Certified correlations of the spin-(1, ½, ½) Heisenberg double sawtooth chain

Each cell n ∈ ℤ has spins aₙ, bₙ and cₙ of lengths 1, ½ and ½ (ħ = 1), and

H = Σₙ [−aₙ·bₙ − aₙ·cₙ − bₙ·aₙ₊₁ − cₙ·aₙ₊₁ + 0.75 aₙ·aₙ₊₁].

Bound the mean of O = aₙ·bₙ, averaged over n, in every ground state, and then other correlations.

Bounds, including those on probabilities, are rounded outwards (lower ones down, upper ones up). Widths and probabilities come from the printed bounds.

The spectrum of O runs from −1 to 0.5. A matrix-product state of bond dimension χ = 48 has energy at most U = −1.571 per cell. A ground state of H is a trial state for H + tΣₙO, so if that operator's energy is at least L(t), then t⟨O⟩ ≥ L(t) − U.

For t = 0.5, that operator is the sum of the translates of

K = −0.5 a₁·b₁ − a₁·c₁ − b₁·a₂ − c₁·a₂ + 0.75 a₁·a₂.

For total spin 2, with a₁ + b₁ and a₁ + b₁ + c₁ of lengths (½, 1), (3/2, 1) or (3/2, 2), the matrix is [[1/3, √2/24, −7√2/8], [√2/24, 25/24, −7/8], [−7√2/8, −7/8, −5/8]]. The sectors of K begin at −(1 + 3√3)/4 ≈ −1.549 for total spin 0, −1.613 for 1, −1.656 for 2 and −1 for 3. The lowest is a root of 16λ³ − 12λ² − 45λ + 31. So ⟨O⟩ ≥ (−1.656 + 1.571)/0.5 ≥ −0.170.

For t = −2, take

K = −3 a₁·b₁ − a₁·c₁ − b₁·a₂ − c₁·a₂ + 0.75 a₁·a₂.

For total spin 2, with a₁ + b₁ and a₁ + b₁ + c₁ of lengths (½, 1), (3/2, 1) or (3/2, 2), the matrix is [[17/6, √2/24, −7√2/8], [√2/24, −5/24, −7/8], [−7√2/8, −7/8, −15/8]]. The sectors of K begin at (3 − √353)/8 ≈ −1.974 for total spin 0, −2.189 for 1, −2.4882 for 2 and −2.25 for 3. The lowest is a root of 64λ³ − 48λ² − 500λ + 39. So ⟨O⟩ ≤ (−2.489 + 1.571)/(−2) ≤ 0.459.

Averaged over translations, any state's density matrix on the consecutive sites a₁, b₁, c₁, a₂, b₂, c₂, a₃, b₃, c₃ (written a₁…c₃) has equal marginals on its first and last six spins. Minimizing the energy over all such matrices, at round values of t picked with hindsight from the optimization below, gives:

t | L(t) | ⟨O⟩
−2 | −2.413 | ≤ 0.421
−1 | −1.979 | ≤ 0.408
−0.5 | −1.781 | ≤ 0.420
0.2 | −1.5764 | ≥ −0.027
0.5 | −1.553 | ≥ 0.036
1 | −1.713 | ≥ −0.142

With t optimized for each side, and shown rounded, the interval closes as follows. Each row rests on separate certificates, which are not printed. Widths are fractions of the operator's spectral range.

best cluster tried of each length, by L(0) | L(0) | best t (lower, upper) | ⟨O⟩ | width | time
a₁…a₂ | −1.75001 | 0.5738, −2.7815 | −0.134 to 0.455 | 39% | 0.4 s
a₁…b₂ | −1.75001 | 0.5738, −2.6 | −0.134 to 0.450 | 39% | 0.1 s
a₁…c₂ | −1.75001 | 0.5738, −2.6 | −0.134 to 0.450 | 39% | 0.2 s
a₁…a₃ | −1.646 | 0.497, −0.95 | −0.013 to 0.410 | 28% | 0.3 s
a₁…b₃ | −1.628 | 0.4258, −0.96 | 0.018 to 0.409 | 26% | 0.5 s
a₁…c₃ | −1.617 | 0.416, −0.93 | 0.041 to 0.408 | 24% | 1 s

Without any U, a₁…c₃ allows −1 to 0.5; with U = −1.416 (χ = 1), −0.230 to 0.484; with U = −1.535 (χ = 2), −0.036 to 0.437; with U = −1.5622 (χ = 4), 0.021 to 0.417.

The same method bounds other means. The last two columns, from the density matrix that gives L(0) and from the trial state, are uncertified.

operator | spectral range | proved on a₁…c₃ | width | at L(0) | trial state
aₙ·bₙ | 1.5 | 0.041 to 0.408 | 24% | 0.235 | 0.267
aₙ·aₙ₊₁ | 3 | −1.253 to −0.283 | 32% | −0.898 | −0.673
bₙ·cₙ | 1 | 0.140 to 0.25 | 11% | 0.250 | 0.250
cₙ·bₙ₊₁ | 1 | −0.326 to 0.25 | 58% | −0.004 | 0.121
aₙ·bₙ₊₁ | 1.5 | −0.800 to 0.400 | 80% | −0.298 | −0.062
cₙ·bₙ₊₂ | 1 | −0.546 to 0.25 | 80% | −0.181 | 0.045
aₙ·aₙ₊₂ | 3 | −1.074 to 1 | 69% | 0.215 | 0.300
aₙ·bₙ₊₂ | 1.5 | −0.653 to 0.473 | 75% | 0.024 | 0.089

These averages over n have consequences. The spins aₙ and bₙ add up to ½ with mean probability 6.1 to 30.6%. The signs of ⟨cₙ·bₙ₊₁⟩, ⟨aₙ·bₙ₊₁⟩, ⟨cₙ·bₙ₊₂⟩, ⟨aₙ·aₙ₊₂⟩ and ⟨aₙ·bₙ₊₂⟩ stay open.